3-state Potts model on the hexagonal lattice of chains, with J₁, J₂, J₃, J₄ and J₅

The infinite hexagonal lattice of chains consists of the integer points (x, y, z), with metric R² = 3x² + 3xy + 3y² + 2z². Each site has one of 3 colours s, and H = Σ J δ(sᵢ, sⱼ), counting each pair once, with couplings labelled by symmetry class.

class | R² | example | pairs per site
1 | 2 | (0,0,0) to (0,0,1) | 1
2 | 3 | (0,0,0) to (1,0,0) | 3
3 | 5 | (0,0,0) to (1,0,1) | 6
4 | 8 | (0,0,0) to (0,0,2) | 1
5 | 9 | (0,0,0) to (1,1,0) | 3

Bound the ground-state energy per site, E₀, for (J₁, J₂, J₃, J₄, J₅) = (6, 1, −3, 1, −1), (10, 6, 4, −1, −2), (5, 3, 5, 5, −1) and (8, 1, 2, 1, −1).

With spatial averages P = ⟨δ(sᵢ, sⱼ)⟩, the energy per site is E = J₁P₁ + 3J₂P₂ + 6J₃P₃ + J₄P₄ + 3J₅P₅. An inequality that holds in every state of a small cluster can be averaged over all the cluster's symmetry images. That makes it a linear constraint on these moments in any configuration, periodic or not. Below, a, b, c, … are the values on a cluster's sites, in order, and brackets give the classes of their pairs. Each step adds a constraint that the last optimum violates, and minimizes E again. The steps were picked from a wider search, with the final certificate known.

For (6, 1, −3, 1, −1), E = 6P₁ + 3P₂ − 18P₃ + P₄ − 3P₅. Term by term, E ≥ −21 at the moments (P₁, P₂, P₃, P₄, P₅) = (0, 0, 1, 0, 1).
On the triangle a (0,0,0), b (0,1,0), c (1,0,1) [ab in class 2; ac, bc in 3], weights 1, 1, −1 give ⟨Σ N²⟩ = 3 + 2P₂ − 4P₃ ≥ 1, or L₁ = 1 + P₂ − 2P₃ ≥ 0. Here N is the total weight of the sites of one colour, and 3 integers with a given sum have the least Σ N² when as equal as possible. It was −1 at the last optimum; now linear programming gives E ≥ −18 at (0, 1, 1, 0, 1).
On the right triangle a (0,0,0), b (1,0,0), c (0,0,1) [ac in 1; ab in 2; bc in 3], weights 1, −1, 1 give ⟨Σ N²⟩ = 3 + 2P₁ − 2P₂ − 2P₃ ≥ 1, or L₂ = 1 + P₁ − P₂ − P₃ ≥ 0. It was −1; now E ≥ −14 at (0, 1/3, 2/3, 0, 1).
On (0,0,0), (1,0,1), (0,0,2) [ab, bc in 3; ac in 4], weights 1, −1, 1 give ⟨Σ N²⟩ = 3 − 4P₃ + 2P₄ ≥ 1, or L₃ = 1 − 2P₃ + P₄ ≥ 0. It was −1/3; now E ≥ −41/3 at (0, 1/3, 2/3, 1/3, 1).
On a (0,0,−1), b (0,0,0), c (1,0,0), d (0,0,1) [ab, bd in 1; bc in 2; ac, cd in 3; ad in 4], weights 1, 1, −1, 1 give ⟨Σ N²⟩ = 4 + 4P₁ − 2P₂ − 4P₃ + 2P₄ ≥ 1+1, or L₄ = 1 + 2P₁ − P₂ − 2P₃ + P₄ ≥ 0. It was −1/3; now E ≥ −40/3 at (0, 1/3, 2/3, 2/3, 1).
On a (0,0,−1), b (0,0,0), c (1,0,0), d (0,1,0), e (0,0,1) [ab, be in 1; bc, bd, cd in 2; ac, ad, ce, de in 3; ae in 4], weights 1, 1, −1, −1, 1 give ⟨Σ N²⟩ = 5 + 4P₁ − 2P₂ − 8P₃ + 2P₄ ≥ 1, or L₅ = 2 + 2P₁ − P₂ − 4P₃ + P₄ ≥ 0. It was −1/3; now E ≥ −13 at (0, 1/3, 2/3, 1, 1).
The certificate is E + 13 = 5L₁ + 2L₅ + 2P₁ + (1 − P₄) + 3(1 − P₅), in which no term is negative. From above, a search of periodic cells suggests colour 1 where 2x − 2y + 3z ≡ 0, 1, 2 mod 6; otherwise colour 2 (6-site cell). Per cell 0 of 6, 6 of 18, 24 of 36, 6 of 6 and 18 of 18 pairs are alike, which matches the optimum, so E₀ = −13.
Relative to the ordering energy (a uniformly random configuration’s energy minus this one’s), −11/3 + 13 = 28/3, the gap went 86%, 54%, 11%, 7.1%, 3.6%, 0, and dropping one constraint reopens it to 43% (L₁) or 3.6% (L₅). For general couplings the multipliers are 2J₂ − J₃ on L₁, −J₂ − J₃ on L₅, J₁ + 2J₂ + 2J₃ on P₁, −J₂ − J₃ − J₄ on (1 − P₄) and −3J₅ on (1 − P₅). Varying J₄ alone, the proof holds for J₄ ≤ 2. Above 2 the structure is beaten by colour 1 where x − y − z ≡ 0 mod 3; colour 2 for 1; otherwise colour 3 (3-site cell), with moments (0, 0, 1/2, 0, 1).

For (10, 6, 4, −1, −2), E = 10P₁ + 18P₂ + 24P₃ − P₄ − 6P₅. With L₁ to L₅, E ≥ −7 at (0, 0, 0, 1, 1).
On the tetrahedron a (0,0,0), b (0,1,0), c (0,0,1), d (1,0,1) [ac in 1; ab, cd in 2; ad, bc, bd in 3], unit weights give ⟨Σ N²⟩ = 4 + 2P₁ + 4P₂ + 6P₃ ≥ 4+1+1, or L₆ = −1 + P₁ + 2P₂ + 3P₃ ≥ 0. It was −1; now E ≥ 1 at (0, 0, 1/3, 1, 1).
On the rectangle a (0,0,0), b (1,0,0), c (0,0,1), d (1,0,1) [ac, bd in 1; ab, cd in 2; ad, bc in 3], unit weights give ⟨Σ N²⟩ = 4 + 4P₁ + 4P₂ + 4P₃ ≥ 4+1+1, or L₇ = −1 + 2P₁ + 2P₂ + 2P₃ ≥ 0. It was −1/3; now E ≥ 3/2 at (1/4, 0, 1/4, 1, 1).
On the tetrahedron a (0,0,0), b (1,0,0), c (0,1,0), d (0,0,1) [ad in 1; ab, ac, bc in 2; bd, cd in 3], unit weights give ⟨Σ N²⟩ = 4 + 2P₁ + 6P₂ + 4P₃ ≥ 4+1+1, or L₈ = −1 + P₁ + 3P₂ + 2P₃ ≥ 0. It was −1/4; now E ≥ 5/3 at (1/6, 1/6, 1/6, 1, 1).
On a (0,0,0), b (1,0,0), c (0,1,0), d (0,0,1), e (1,0,1) [ad, be in 1; ab, ac, bc, de in 2; ae, bd, cd, ce in 3], unit weights give ⟨Σ N²⟩ = 5 + 4P₁ + 8P₂ + 8P₃ ≥ 4+4+1, or L₉ = −1 + P₁ + 2P₂ + 2P₃ ≥ 0. It was −1/6; now E ≥ 2 at (0, 1/2, 0, 1, 1).
On a (0,0,0), b (1,0,0), c (0,1,0), d (0,0,1), e (1,0,1), with [ab] for δ(a, b), add these lines, whose means follow the arrows:
  2([ad] + [be]) → 4P₁
  2[de] + [ab] + [ac] + [bc] → 5P₂
  2([ae] + [bd] + [cd] + [ce]) → 8P₃
Over 3⁵ states the least sum is 3, so L₁₀ = −3 + 4P₁ + 5P₂ + 8P₃ ≥ 0. It was −1/2; now E ≥ 7/3 at (1/3, 1/3, 0, 1, 1).
The certificate is E − 7/3 = (22/3)L₉ + (2/3)L₁₀ + 4P₃ + (1 − P₄) + 6(1 − P₅). Take colour 1 where 2x − 2y + 3z ≡ 0, 3 mod 6; colour 2 for 1, 5; otherwise colour 3 (6-site cell). Per cell 2 of 6, 6 of 18, 0 of 36, 6 of 6 and 18 of 18 pairs are alike, which matches the optimum, so E₀ = 7/3.
Relative to the ordering energy, 15 − 7/3 = 38/3, the gap went 74%, 11%, 6.6%, 5.3%, 2.6%, 0, and dropping one constraint reopens it to 3.8% (L₉) or 2.6% (L₁₀). As P₁ = 1/3 − (5/3)L₉ + (2/3)L₁₀ − 2P₃, any configuration within ε of E₀ has 1/3 − (1/2)ε ≤ P₁ ≤ 1/3 + ε.

For (5, 3, 5, 5, −1), E = 5P₁ + 9P₂ + 30P₃ + 5P₄ − 3P₅. With L₁ to L₁₀, E ≥ 5/3 at (1/3, 1/3, 0, 0, 1).
On the tetrahedron a (0,0,−1), b (1,0,0), c (0,1,0), d (0,0,1) [bc in 2; ab, ac, bd, cd in 3; ad in 4], unit weights give ⟨Σ N²⟩ = 4 + 2P₂ + 8P₃ + 2P₄ ≥ 4+1+1, or L₁₁ = −1 + P₂ + 4P₃ + P₄ ≥ 0. It was −2/3; now E ≥ 22/5 at (0, 3/5, 0, 2/5, 1).
On a (0,0,−1), b (0,0,0), c (1,0,0), d (0,1,0), e (0,0,1), add:
  2([ab] + [be]) → 4P₁
  [bc] + [bd] + [cd] → 3P₂
  2([ac] + [ad] + [ce] + [de]) → 8P₃
  2[ae] → 2P₄
Over 3⁵ states the least sum is 3, so L₁₂ = −3 + 4P₁ + 3P₂ + 8P₃ + 2P₄ ≥ 0. It was −2/5; now E ≥ 37/8 at (1/8, 1/2, 0, 1/2, 1).
On a (0,0,0), b (1,0,0), c (0,1,0), d (0,0,1), e (1,0,1), f (0,1,1), add:
  2([ad] + [be] + [cf]) → 6P₁
  [ab] + [ac] + [bc] + [de] + [df] + [ef] → 6P₂
  2([ae] + [af] + [bd] + [bf] + [cd] + [ce]) → 12P₃
Over 3⁶ states the least sum is 4, so L₁₃ = −2 + 3P₁ + 3P₂ + 6P₃ ≥ 0. It was −1/8; now E ≥ 43/9 at (1/9, 5/9, 0, 4/9, 1).
The certificate is E − 43/9 = (13/3)L₁₁ + (1/3)L₁₂ + (11/9)L₁₃ + (8/3)P₃ + 3(1 − P₅). Take colour 1 at (1,0,−3), (0,1,−3), (0,0,−1), (0,0,0), (1,0,2), (0,1,2), (0,0,4), (1,0,4), (0,1,4); colour 2 at (0,0,−2), (1,0,−2), (0,1,−2), (1,0,0), (0,1,0), (0,0,2), (0,0,3), (1,0,5), (0,1,5); otherwise colour 3, with periods (1,1,0), (−1,2,0), (0,0,9) (27-site cell). Per cell 3 of 27, 45 of 81, 0 of 162, 12 of 27 and 81 of 81 pairs are alike, which matches the optimum, so E₀ = 43/9.
Relative to the ordering energy, 46/3 − 43/9 = 95/9, the gap went 29%, 3.6%, 1.4%, 0, and dropping one constraint reopens it to 28% (L₁₁), 1.1% (L₁₂) or 1.4% (L₁₃). The simpler choice of colour 1 where 2x − 2y − z ≡ 0, 2 mod 6; colour 2 for 1, 3; otherwise colour 3 (6-site cell) has moments (1/6, 1/3, 1/12, 1/3, 1), so the certificate's nonzero term is P₃ = 1/12, and it lies (8/3)·(1/12) = 2/9 above the lower bound.

For (8, 1, 2, 1, −1), E = 8P₁ + 3P₂ + 12P₃ + P₄ − 3P₅. With L₁ to L₁₃, E ≥ −1/2 at (0, 2/3, 0, 1/2, 1).
The certificate is E + 1/2 = (1/2)L₁₂ + (1/2)L₁₃ + (9/2)P₁ + 5P₃ + 3(1 − P₅). Take colour 1 where 4x − 4y + 3z ≡ 0, 2, 4 mod 12; colour 2 for 6, 8, 10; otherwise colour 3 (12-site cell). Per cell 0 of 12, 24 of 36, 0 of 72, 6 of 12 and 36 of 36 pairs are alike, which matches the optimum, so E₀ = −1/2.
Relative to the ordering energy, 7 + 1/2 = 15/2, dropping one constraint reopens the gap to 2.2% (L₁₂) or 1.3% (L₁₃). For general couplings the multipliers are J₄/2 on L₁₂, (2J₂ − J₄)/2 on L₁₃, (2J₁ − 6J₂ − J₄)/2 on P₁, 6J₃ − 6J₂ − J₄ on P₃ and −3J₅ on (1 − P₅). Varying J₃ alone, the proof holds for J₃ ≥ 7/6. Below 7/6 the structure is beaten by colour 1 where 2x − 2y − z ≡ 0, 2 mod 6; colour 2 for 3, 5; otherwise colour 3 (6-site cell), with moments (0, 1/3, 1/6, 1/3, 1).

The searches whose results were kept took 0.4 s.